A ladder of bounds on the lowest ¹A₁, ³A₁ and ³B₂ levels of LiH₃⁴⁺ (T shape, R = 1.5 bohr)

Two electrons move in the continuum around fixed nuclei: H(2), H(3) and Li are each a distance R from H(1), with H(2) and H(3) opposite and Li at right angles to them, where R = 1.5. In atomic units Ĥ = h₁ + h₂ + 1/r₁₂, with h = −∇²/2 − 1/r_H(1) − 1/r_H(2) − 1/r_H(3) − 3/r_Li. Energies omit the nuclear repulsion, 2·1/1.5 + 3/1.5 + 2·3/2.1213 + 1/3 ≈ 6.495. The point group is C2v, with H(1) at (0, 0, −0.75), H(2) at (0, 1.50, −0.75), H(3) at (0, −1.50, −0.75) and Li at (0, 0, 0.75). In each of the sectors ¹A₁ (totally symmetric), ³A₁ and ³B₂ (transforming like y), the levels are E₀ ≤ E₁ ≤ …, with each multiplet counted once. Enclose E₀.

Bounds are rounded outwards (lower ones and ρ down, upper ones up). Percentage gaps come from the printed numbers.

The simplest bound unites the centres. With the hydrogen-like g_A = −∇²/2 − 6/r_A, h = (1/6)g_H(1) + (1/6)g_H(2) + (1/6)g_H(3) + (1/2)g_Li, so dropping the repulsion and filling each g's shells gives at least −36 for singlets (1s²) and −22.5 for triplets (1s 2s). The states of h below −0.83 are counted by the eigenvalues above 1 of its Birman–Schwinger kernel. Expanding that in 2024 Sturmians, with a bound on the rest, shows that eigenvalue number 30 is at most 0.975, so there are only 29: 12×a₁ + 7×b₂ + 7×b₁ + 3×a₂. Gaussian orbitals |i⟩ approximate those, and 3×a₁ + 2×b₂ + b₁ more allow for correlation. Bounds on their residuals prove h ≥ Σ eᵢ|i⟩⟨i| − 0.83(1 − P), where P projects on all 35. These are the main ones used below, with their radius about the centre of charge, their mean inverse distance from each kind of centre (which shows where they sit) and their e:

orbital | √⟨r²⟩ | ⟨1/r_H(1)⟩ | ⟨1/r_H(2)⟩ | ⟨1/r_Li⟩ | e
1a₁ | 0.914 | 0.69 | 0.48 | 2.97 | −6.131
2a₁ | 1.25 | 1.34 | 0.70 | 0.82 | −3.510
1b₂ | 1.62 | 0.69 | 0.75 | 0.69 | −2.906
3a₁ | 2.1 | 0.57 | 0.51 | 0.74 | −2.321
2b₂ | 2.0 | 0.55 | 0.62 | 0.70 | −2.068
4a₁ | 2.0 | 0.69 | 0.54 | 0.69 | −1.976
5a₁ | 2.2 | 0.64 | 0.60 | 0.60 | −1.945
3b₂ | 3.0 | 0.42 | 0.40 | 0.43 | −1.488
4b₂ | 3.1 | 0.40 | 0.42 | 0.38 | −1.196

¹A₁ has 15·16/2 (a₁⊗a₁) + 9·10/2 (b₂⊗b₂) + 8·9/2 (b₁⊗b₁) + 3·4/2 (a₂⊗a₂) = 207 configurations. ³A₁ has 15·14/2 (a₁⊗a₁) + 9·8/2 (b₂⊗b₂) + 8·7/2 (b₁⊗b₁) + 3·2/2 (a₂⊗a₂) = 172 configurations. ³B₂ has 15·9 (a₁⊗b₂) + 8·3 (b₁⊗a₂) = 159 configurations. Without repulsion a configuration has its bare energy, the sum of its e. A state with an electron outside P is only known to lie above −6.131 − 0.83 = −6.961, a ceiling on every bound from these orbitals. Bazley's projection restores part of the repulsion: by Cauchy–Schwarz, 1/r₁₂ is at least the operator that is (Q r₁₂ Q)⁻¹ on a set Q of configurations and 0 elsewhere, so that replacement lowers every level.

Alone in Q, a configuration is lifted by 1/⟨r₁₂⟩, which is less than its true ⟨1/r₁₂⟩, while the others stay at their bare energies. The lowest few are:

sector | configuration | bare | ⟨r₁₂⟩ | bare + 1/⟨r₁₂⟩ | ⟨1/r₁₂⟩
¹A₁ | (1a₁)² | −6.131 − 6.131 = −12.262 | 0.7389 | −10.91 | 1.86
¹A₁ | 1a₁ 2a₁ | −6.131 − 3.510 = −9.641 | 1.603 | −9.02 | 0.830
¹A₁ | 1a₁ 3a₁ | −6.131 − 2.321 = −8.452 | 1.838 | −7.91 | 0.739
¹A₁ | 1a₁ 4a₁ | −6.131 − 1.976 = −8.107 | 2.219 | −7.66 | 0.671
³A₁ | 1a₁ 2a₁ | −6.131 − 3.510 = −9.641 | 1.700 | −9.05 | 0.674
³A₁ | 1a₁ 3a₁ | −6.131 − 2.321 = −8.452 | 1.889 | −7.92 | 0.632
³A₁ | 1a₁ 4a₁ | −6.131 − 1.976 = −8.107 | 2.259 | −7.66 | 0.565
³A₁ | 1a₁ 5a₁ | −6.131 − 1.945 = −8.076 | 2.160 | −7.61 | 0.539
³B₂ | 1a₁ 1b₂ | −6.131 − 2.906 = −9.037 | 1.821 | −8.49 | 0.642
³B₂ | 1a₁ 2b₂ | −6.131 − 2.068 = −8.199 | 1.995 | −7.70 | 0.627
³B₂ | 1a₁ 3b₂ | −6.131 − 1.488 = −7.619 | 2.922 | −7.28 | 0.418
³B₂ | 1a₁ 4b₂ | −6.131 − 1.196 = −7.327 | 3.249 | −7.02 | 0.371

With Q made of all configurations of the lowest orbitals (63 s in all), each sector's first two levels are bounded as follows:

orbitals | size of Q in ¹A₁ | E₀ ≥ | E₁ ≥ | size of Q in ³A₁ | E₀ ≥ | E₁ ≥ | size of Q in ³B₂ | E₀ ≥ | E₁ ≥
1 | 1 | −10.909 | −9.641 | 0 | −9.641 | −8.452 | 0 | −9.037 | −8.199
2 | 3 | −10.885 | −8.987 | 1 | −9.053 | −8.452 | 0 | −9.037 | −8.199
3 | 4 | −10.884 | −8.985 | 1 | −9.053 | −8.452 | 2 | −8.488 | −8.199
4 | 5 | −10.882 | −8.985 | 1 | −9.053 | −8.452 | 2 | −8.488 | −8.199
6 | 10 | −10.865 | −8.979 | 4 | −9.046 | −8.107 | 6 | −8.474 | −7.660
9 | 21 | −10.842 | −8.949 | 12 | −9.027 | −7.915 | 10 | −8.473 | −7.657
13 | 34 | −10.840 | −8.946 | 21 | −9.026 | −7.912 | 21 | −8.462 | −7.657
29 | 140 | −10.826 | −8.937 | 111 | −9.020 | −7.898 | 105 | −8.457 | −7.639
32 | 175 | −10.787 | −8.917 | 143 | −9.012 | −7.888 | 133 | −8.454 | −7.627
35 | 207 | −10.712 | −8.909 | 172 | −9.007 | −7.881 | 159 | −8.447 | −7.617

For a normalized ψ of K symmetrized correlated Gaussians, λ = ⟨Ĥ⟩ is an upper bound and r = (Ĥ − λ)ψ is the residual. If λ < ρ ≤ E₁, then (Ĥ − E₀)(Ĥ − ρ) ≥ 0, which gives Temple's E₀ ≥ λ − ‖r‖²/(ρ − λ). Even with half its kinetic energy, h is certified to stay above −11.9. So with T the electrons' kinetic energy and any s > 0, Ĥ + c ≥ (T + s)/2 for c = 23.8 + s/2. Dividing the product by Ĥ + c discounts the residual's short wavelengths, and gives the weighted bound E₀ ≥ λ − μ(ρ + c)/(ρ − λ) for a certified μ ≥ 2⟨r|(T + s)⁻¹|r⟩. Both norms are rounded up far enough to cover the rounding of λ.

¹A₁ has ρ = −8.909, s = 5 and c = 26.3:

K | λ | ‖r‖² | μ | Temple's bound | weighted bound | seconds
4 | −10.505 | 23.1 | 0.121 | −25.0 | −11.824 | 0.08
8 | −10.551 | 13.4 | 0.0318 | −18.72 | −10.888 | 0.2
16 | −10.5639 | 7.54 | 0.00653 | −15.13 | −10.6326 | 0.4
32 | −10.5663 | 3.27 | 0.000990 | −12.54 | −10.5767 | 1.1
64 | −10.566718 | 1.07 | 8.73×10⁻⁵ | −11.213 | −10.567634 | 3.7
128 | −10.5667496 | 0.478 | 6.98×10⁻⁶ | −10.856 | −10.5668229 | 14
256 | −10.5667518 | 0.284 | 1.01×10⁻⁶ | −10.739 | −10.5667624 | 62

In the last row ρ − λ = 1.6577518, so the weighted bound subtracts 1.01×10⁻⁶·17.391/1.6577518 ≤ 0.0000106.

³A₁ has ρ = −7.881, s = 5 and c = 26.3:

K | λ | ‖r‖² | μ | Temple's bound | weighted bound | seconds
4 | −8.907 | 17.7 | 0.120 | −26.2 | −11.062 | 0.07
8 | −8.961 | 12.0 | 0.0522 | −20.1 | −9.852 | 0.1
16 | −8.984 | 6.74 | 0.0141 | −15.10 | −9.220 | 0.4
32 | −8.9900 | 2.90 | 0.00262 | −11.61 | −9.0336 | 0.9
64 | −8.99106 | 1.44 | 0.000282 | −10.29 | −8.99574 | 3.0
128 | −8.991168 | 0.530 | 3.12×10⁻⁵ | −9.469 | −8.991686 | 11
256 | −8.9911794 | 0.313 | 4.17×10⁻⁶ | −9.274 | −8.9912486 | 50

In the last row ρ − λ = 1.1101794, so the weighted bound subtracts 4.17×10⁻⁶·18.419/1.1101794 ≤ 0.0000692.

³B₂ has ρ = −7.617, s = 5 and c = 26.3:

K | λ | ‖r‖² | μ | Temple's bound | weighted bound | seconds
4 | −8.359 | 16.7 | 0.108 | −30.9 | −11.079 | 0.1
8 | −8.411 | 9.36 | 0.0387 | −20.2 | −9.322 | 0.2
16 | −8.428 | 5.82 | 0.00979 | −15.61 | −8.654 | 0.6
32 | −8.4328 | 2.32 | 0.00184 | −11.28 | −8.4750 | 1.3
64 | −8.43359 | 1.09 | 0.000214 | −9.77 | −8.43849 | 3.5
128 | −8.433671 | 0.440 | 2.90×10⁻⁵ | −8.973 | −8.434335 | 12
256 | −8.433681 | 0.310 | 5.10×10⁻⁶ | −8.814 | −8.433798 | 51

In the last row ρ − λ = 0.816681, so the weighted bound subtracts 5.10×10⁻⁶·18.683/0.816681 ≤ 0.000117.

Here are the lower bounds together. In brackets is each one's gap to the best upper bound, relative to the ionization energy (the ion's ground energy, from a separate trial function, less this level's upper bound: −6.128 + 10.566 = 4.438 for ¹A₁, −6.128 + 8.991 = 2.863 for ³A₁, −6.128 + 8.433 = 2.305 for ³B₂).

method | ¹A₁ | ³A₁ | ³B₂
united centres | −36 (573%) | −22.5 (472%) | −22.5 (610%)
bare | −12.262 (38%) | −9.641 (23%) | −9.037 (26%)
Bazley, one configuration | −10.909 (7.7%) | −9.053 (2.2%) | −8.488 (2.4%)
Bazley, 35 orbitals | −10.712 (3.3%) | −9.007 (0.55%) | −8.447 (0.58%)
Temple | −10.739 (3.9%) | −9.274 (9.9%) | −8.814 (16%)
weighted | −10.5667624 (0.00024%) | −8.9912486 (0.0024%) | −8.433798 (0.0051%)
E₀ ∈ | [−10.5667624, −10.5667518] | [−8.9912486, −8.9911794] | [−8.433798, −8.433681]

³A₁ − ¹A₁ is in [1.5755032, 1.5755830], and the first row whose bound on ³A₁ proves that order is "bare". ³B₂ − ¹A₁ is in [2.1329538, 2.1330814], and the first row whose bound on ³B₂ proves that order is "bare". Adding at least 6.495 for the centres puts ¹A₁ above −4.072, at least 3.150 above separated ground-state Li⁺ + H⁺ + H⁺ + H⁺ (at most −(3 − 5/16)² ≤ −7.222, by a screened 1s² trial function). Adding at least 6.495 for the centres puts ³A₁ above −2.497, at least 2.503 above separated ground-state Li²⁺ + H + H⁺ + H⁺ (−9/2 − 1/2 = −5). The lowest triplet is ³A₁, as the same methods give ³B₂ ≥ −8.433798, ³B₁ ≥ −8.043 and ³A₂ ≥ −7.362. The last trial functions have these means, which are not bounds (Σ runs over the electrons, and equivalent centres are averaged):

state | kinetic energy | r₁₂ | 1/r₁₂ | Σ1/r_H(1) | Σ1/r_H(2) | Σ1/r_Li
¹A₁ | 7.103 | 0.892 | 1.525 | 1.436 | 0.975 | 5.270
³A₁ | 5.868 | 1.83 | 0.619 | 1.980 | 1.191 | 3.705
³B₂ | 5.567 | 2.04 | 0.561 | 1.368 | 1.282 | 3.544